Density-matrix bounds for HMgBH₂ as the Mg–B bond stretches, (6e, 9o)

The model geometry is planar C2v, with these bond lengths in Å: Mg–B 2.29; B–H1, B–H2 1.21; Mg–H3 1.73. Angles: B–Mg–H3 180°, H1–B–Mg 124°. From there Mg–B is set to r = 1.9, 2.29, 2.7, 3.3, 3.9, 4.6 and 5.7 Å, the pieces moving rigidly. At each point H is the Coulomb Hamiltonian of 6 electrons in the 9 natural orbitals of a ¹A₁ CASSCF/cc-pVDZ solution, with 7 inner orbitals (5 a₁, 1 b₁, 1 b₂) kept full. This finite model is defined by its integrals in double precision, and its lower bounds say nothing about the continuum.

Orbitals at 2.29 Å (C2v labels; main atomic weights; outer means beyond the valence shells):
1 (a₁): σ(B–H); H1/H2 1s 50%, B 2s 33%
2 (b₂): σ(B–H); B 2p 51%, H1/H2 1s 49%
3 (a₁): σ(Mg–B); B 2p 47%, B 2s 25%
4 (b₁): B 2pπ
5 (a₁): σ*(Mg–B); Mg 3s 38%, Mg 3p 21%, B 2p 14%, non-valence 11%
6 (b₂): σ*(B–H); H1/H2 1s 50%, B 2p 48%
7 (a₁): σ*(B–H); H1/H2 1s 49%, B 2s 29%
8 (b₂), 9 (b₁): outer

E(r) is H's lowest singlet eigenvalue, in millihartree (mEh) from −225.961 hartree. The correlation energy will mean its depth below the restricted Hartree–Fock solution of H that is reached from Φ, the closed-shell determinant of these orbitals with most weight in that state. How do the lower bounds hold up along this path, and do MP2 or coupled cluster fall below them?

Energy bounds are rounded outwards (lower ones down, upper ones up), and MP2, CCSD and CCSD(T) energies towards E. The bounds' gaps, and the percentages that follow, come from the printed numbers.

⟨H⟩ is linear in the one- and two-electron density matrices (the moments), so its minimum under conditions that every state obeys is a lower bound, here certified in interval arithmetic. The minimizing moments are called the optimum. With annihilators a, occupations n = a†a and their total N, ⟨B†B⟩ ≥ 0 for any linear combination B of monomials aa (D), a†a† (Q) or a†a (G). For aaa (T1) or a†aa (T2), the three-electron terms cancel in ⟨B†B + BB†⟩ ≥ 0. The moments are spin-invariant, and obey the sum rules ⟨X(N − 6)⟩ = ⟨XS_z⟩ = 0 for X = 1 or a†a.

Full CI gives the trial state Ψ (¹A₁), which is numerically exact, so the gaps below are the lower bounds' own slack.
r | natural occupations | weight of Φ | correlation energy | E ≤
1.9 Å | 1.97 1.97 1.93 0.05 0.02 0.02 0.02 0.01 0.01 | 0.94 | 72.3 | −35.984
2.29 Å | 1.97 1.97 1.94 0.04 0.03 0.02 0.02 0.01 0.01 | 0.94 | 70.0 | −70.421
2.7 Å | 1.97 1.97 1.93 0.05 0.03 0.02 0.02 0.01 0.01 | 0.94 | 71.1 | −57.738
3.3 Å | 1.97 1.97 1.87 0.12 0.02 0.02 0.02 0.01 0.00 | 0.91 | 78.9 | −23.168
3.9 Å | 1.97 1.97 1.70 0.30 0.02 0.02 0.01 0.00 0.00 | 0.83 | 96.2 | 2.651
4.6 Å | 1.97 1.97 1.42 0.57 0.02 0.02 0.01 0.00 0.00 | 0.69 | 125 | 16.504
5.7 Å | 1.97 1.97 1.14 0.86 0.02 0.02 0.01 0.00 0.00 | 0.55 | 166 | 21.284

Lower bounds, with each gap as a share of the correlation energy:
r | DQ | DQG | DQG+T1 | DQG+T1+T2
1.9 Å | −239 (281%) | −49.36 (19%) | −44.93 (12%) | −36.291 (0.42%)
2.29 Å | −268.4 (283%) | −84.40 (20%) | −79.58 (13%) | −70.735 (0.45%)
2.7 Å | −261 (286%) | −72.27 (20%) | −67.26 (13%) | −58.084 (0.49%)
3.3 Å | −234 (267%) | −37.96 (19%) | −32.94 (12%) | −23.555 (0.49%)
3.9 Å | −215 (226%) | −12.04 (15%) | −6.93 (10%) | 2.252 (0.41%)
4.6 Å | −208 (180%) | 2.37 (11%) | 7.35 (7.3%) | 16.108 (0.32%)
5.7 Å | −205 (136%) | 7.67 (8.2%) | 12.50 (5.3%) | 20.894 (0.23%)
mean seconds | 0.09 | 0.2 | 0.4 | 3.4

Next is the DQG optimum, uncertified. An eigenvalue is the least value of a condition's mean square over B with coefficients of norm 1 (– if above −10⁻⁵).
r | DQG gap | largest difference from Ψ's occupations | T1 eigenvalue | T2 eigenvalue | gap closed by T1
1.9 Å | 13.376 | 0.015 | −0.0073 | −0.012 | 33%
2.29 Å | 13.979 | 0.013 | −0.0085 | −0.012 | 34%
2.7 Å | 14.532 | 0.014 | −0.0093 | −0.013 | 34%
3.3 Å | 14.792 | 0.017 | −0.0093 | −0.015 | 34%
3.9 Å | 14.691 | 0.017 | −0.010 | −0.015 | 35%
4.6 Å | 14.134 | 0.018 | −0.010 | −0.016 | 35%
5.7 Å | 13.614 | 0.019 | −0.0098 | −0.016 | 35%

At 2.29 Å, Ψ has the leading weights |222000000⟩ 0.943, |220200000⟩ 0.015, |220020000⟩ 0.010 (digits are occupations of that point's natural orbitals, in order). The DQG optimum violates T1, for example on orbitals 1, 2 [σ(B–H)], 3 [σ(Mg–B)], 6 [σ*(B–H)] and 8 [outer]. Take B₁ = a₆↑a₂↑a₁↑, B₂ = a₈↑a₃↑a₂↑ and B₃ = a₆↑a₃↑a₂↑ (braces are anticommutators).
rounded mean of | Ψ | DQG
{B₁†, B₁} = n₁↑n₂↑n₆↑ + (1−n₁↑)(1−n₂↑)(1−n₆↑) = 1 − n₁↑ − n₂↑ − n₆↑ + n₁↑n₂↑ + n₁↑n₆↑ + n₂↑n₆↑ | 0.0021 | 0.0050
{B₂†, B₂} = n₂↑n₃↑n₈↑ + (1−n₂↑)(1−n₃↑)(1−n₈↑) | 0.0009 | 0.0045
{B₃†, B₃} = n₂↑n₃↑n₆↑ + (1−n₂↑)(1−n₃↑)(1−n₆↑) | 0.0027 | 0.0009
{B₁†, B₂} = −[n₂↑ + (1−n₂↑)]a†₁↑a†₆↑a₈↑a₃↑ = −a†₁↑a†₆↑a₈↑a₃↑ | 0.0005 | 0.0017
{B₁†, B₃} = −[n₂↑n₆↑ − (1−n₂↑)(1−n₆↑)]a†₁↑a₃↑ = (1 − n₂↑ − n₆↑)a†₁↑a₃↑ | 0.0004 | 0.0026
{B₂†, B₃} = [n₂↑n₃↑ − (1−n₂↑)(1−n₃↑)]a†₈↑a₆↑ = −(1 − n₂↑ − n₃↑)a†₈↑a₆↑ | 0.0003 | −0.0026
For B = B₁ − B₂ − 2B₃, the last column gives ⟨B†B + BB†⟩ = 0.0050 + 0.0045 + 4×0.0009 − 2×0.0017 − 4×0.0026 − 4×0.0026 = −0.0111, against 0.0124 in Ψ. Alone, this 3×3 block gives E ≥ −84.33, closing 0.5% of the gap.

That optimum also violates T2, for example on orbitals 1, 2 [σ(B–H)] and 3 [σ(Mg–B)]. Take B₁ = a†₁↓a₃↑a₂↑ and B₂ = a†₁↓a₂↑a₁↑.
rounded mean of | Ψ | DQG
{B₁†, B₁} = (1−n₁↓)n₂↑n₃↑ + n₁↓(1−n₂↑)(1−n₃↑) = n₁↓ − n₁↓n₂↑ − n₁↓n₃↑ + n₂↑n₃↑ | 0.0085 | 0.0053
{B₂†, B₂} = n₁↑(1−n₁↓)n₂↑ + (1−n₁↑)n₁↓(1−n₂↑) | 0.0023 | 0.0004
{B₁†, B₂} = −[(1−n₁↓)n₂↑ − n₁↓(1−n₂↑)]a†₃↑a₁↑ = (n₁↓ − n₂↑)a†₃↑a₁↑ | 0.0003 | 0.0039
In the last column the cross term's size exceeds the Cauchy–Schwarz limit √(0.0053×0.0004) = 0.0015. For B = B₁ − 2B₂, ⟨B†B + BB†⟩ = 0.0053 + 4×0.0004 − 4×0.0039 = −0.0087, against 0.0165 in Ψ. Alone, this 2×2 block gives E ≥ −84.34, closing 0.4% of the gap.

At 3.3 Å, where the DQG gap is largest in mEh, Ψ has the leading weights |222000000⟩ 0.907, |220200000⟩ 0.057, |112011000⟩ 0.0057. The DQG optimum violates T2, for example on orbitals 1, 2 [σ(B–H)] and 3 [σ(Mg–B)]. Take B₁ = a†₂↓a₃↑a₁↑ and B₂ = a†₁↓a₃↑a₂↑.
rounded mean of | Ψ | DQG
{B₁†, B₁} = n₁↑(1−n₂↓)n₃↑ + (1−n₁↑)n₂↓(1−n₃↑) = n₂↓ − n₁↑n₂↓ + n₁↑n₃↑ − n₂↓n₃↑ | 0.0089 | 0.0048
{B₂†, B₂} = (1−n₁↓)n₂↑n₃↑ + n₁↓(1−n₂↑)(1−n₃↑) | 0.0084 | 0.0040
{B₁†, B₂} = −[n₃↑ + (1−n₃↑)]a†₁↑a†₁↓a₂↓a₂↑ = −a†₁↑a†₁↓a₂↓a₂↑ | −0.0057 | −0.0061
In the last column the cross term's size exceeds the Cauchy–Schwarz limit √(0.0048×0.0040) = 0.0044. For B = B₁ + B₂, ⟨B†B + BB†⟩ = 0.0048 + 0.0040 − 2×0.0061 = −0.0034, against 0.0059 in Ψ. Alone, this 2×2 block gives E ≥ −37.88, closing 0.5% of the gap.

That optimum also violates T1, for example on orbitals 1 [σ(B–H)], 6 [σ*(B–H)], 7 [B 2pπ] and 9 [outer B d]. Take B₁ = a₉↑a₆↓a₁↑ and B₂ = a₇↑a₆↓a₁↑.
rounded mean of | Ψ | DQG
{B₁†, B₁} = n₁↑n₆↓n₉↑ + (1−n₁↑)(1−n₆↓)(1−n₉↑) = 1 − n₁↑ − n₆↓ − n₉↑ + n₁↑n₆↓ + n₁↑n₉↑ + n₆↓n₉↑ | 0.0080 | 0.0058
{B₂†, B₂} = n₁↑n₆↓n₇↑ + (1−n₁↑)(1−n₆↓)(1−n₇↑) | 0.0059 | 0.0003
{B₁†, B₂} = [n₁↑n₆↓ − (1−n₁↑)(1−n₆↓)]a†₉↑a₇↑ = −(1 − n₁↑ − n₆↓)a†₉↑a₇↑ | −0.0017 | −0.0026
In the last column the cross term's size exceeds the Cauchy–Schwarz limit √(0.0058×0.0003) = 0.0013. For B = B₁ + 2B₂, ⟨B†B + BB†⟩ = 0.0058 + 4×0.0003 − 4×0.0026 = −0.0034, against 0.0248 in Ψ. Alone, this 2×2 block gives E ≥ −37.94, closing 0.1% of the gap.

At 5.7 Å, Ψ has the leading weights |222000000⟩ 0.554, |220200000⟩ 0.415, |112011000⟩ 0.0032. The DQG optimum violates T2, for example on orbitals 3 [σ(Mg–B)], 4 [σ*(Mg–B)] and 7 [B 2pπ]. Take B₁ = a†₇↓a₇↑a₄↑ and B₂ = a†₇↓a₇↑a₃↑.
rounded mean of | Ψ | DQG
{B₁†, B₁} = n₄↑n₇↑(1−n₇↓) + (1−n₄↑)(1−n₇↑)n₇↓ = n₇↓ + n₄↑n₇↑ − n₄↑n₇↓ − n₇↑n₇↓ | 0.001 | 0.002
{B₂†, B₂} = n₃↑n₇↑(1−n₇↓) + (1−n₃↑)(1−n₇↑)n₇↓ | 0.001 | 0.001
{B₁†, B₂} = [n₇↑(1−n₇↓) − (1−n₇↑)n₇↓]a†₄↑a₃↑ = (n₇↑ − n₇↓)a†₄↑a₃↑ | 0.000 | 0.005
In the last column the cross term's size exceeds the Cauchy–Schwarz limit √(0.002×0.001) = 0.001. For B = B₁ − B₂, ⟨B†B + BB†⟩ = 0.002 + 0.001 − 2×0.005 = −0.007, against 0.002 in Ψ. Alone, this 2×2 block, the better of two tried, gives E ≥ 7.93, closing 1.9% of the gap.

MP2, CCSD (iterated from the CISD amplitudes) and CCSD(T) are floating-point values for the same H, on the restricted Hartree–Fock solution that Φ relaxes to. A value below a lower bound is marked with the first rung that shows it. Unmarked values lie above E.
r | HOMO–LUMO gap (hartree) | MP2 | CCSD | CCSD(T)
1.9 Å | 0.49 | −15.0 | −35.54 | −35.800
2.29 Å | 0.48 | −50.3 | −69.95 | −70.239
2.7 Å | 0.45 | −37.0 | −57.15 | −57.52
3.3 Å | 0.40 | 2.1 | −22.15 | −22.79
3.9 Å | 0.29 | 38.0 | 4.60 | 3.29
4.6 Å | 0.21 | 66.6 | 19.9 | 17.01
5.7 Å | 0.14 | 77.8 | 25.9 | 20.54 < DQG+T1+T2
CCSD(T) is below this H's exact energy at 5.7 Å, by at least 20.894 − 20.54 = 0.354 mEh (0.21% of the correlation energy).

One point's lower bound and another's upper bound enclose E(5.7 Å) − E(2.29 Å), which the trial energies put at 91.705.
conditions | at least | at most | width over that
DQG | 7.67 − (−70.421) = 78.091 | 21.284 − (−84.40) = 105.684 | 30%
DQG+T1 | 12.50 − (−70.421) = 82.921 | 21.284 − (−79.58) = 100.864 | 20%
DQG+T1+T2 | 20.894 − (−70.421) = 91.315 | 21.284 − (−70.735) = 92.019 | 0.77%
DQG+T1 proves that 2.29 Å is the lowest of these points in this orbital space, whereas DQG cannot rule out 2.7 Å.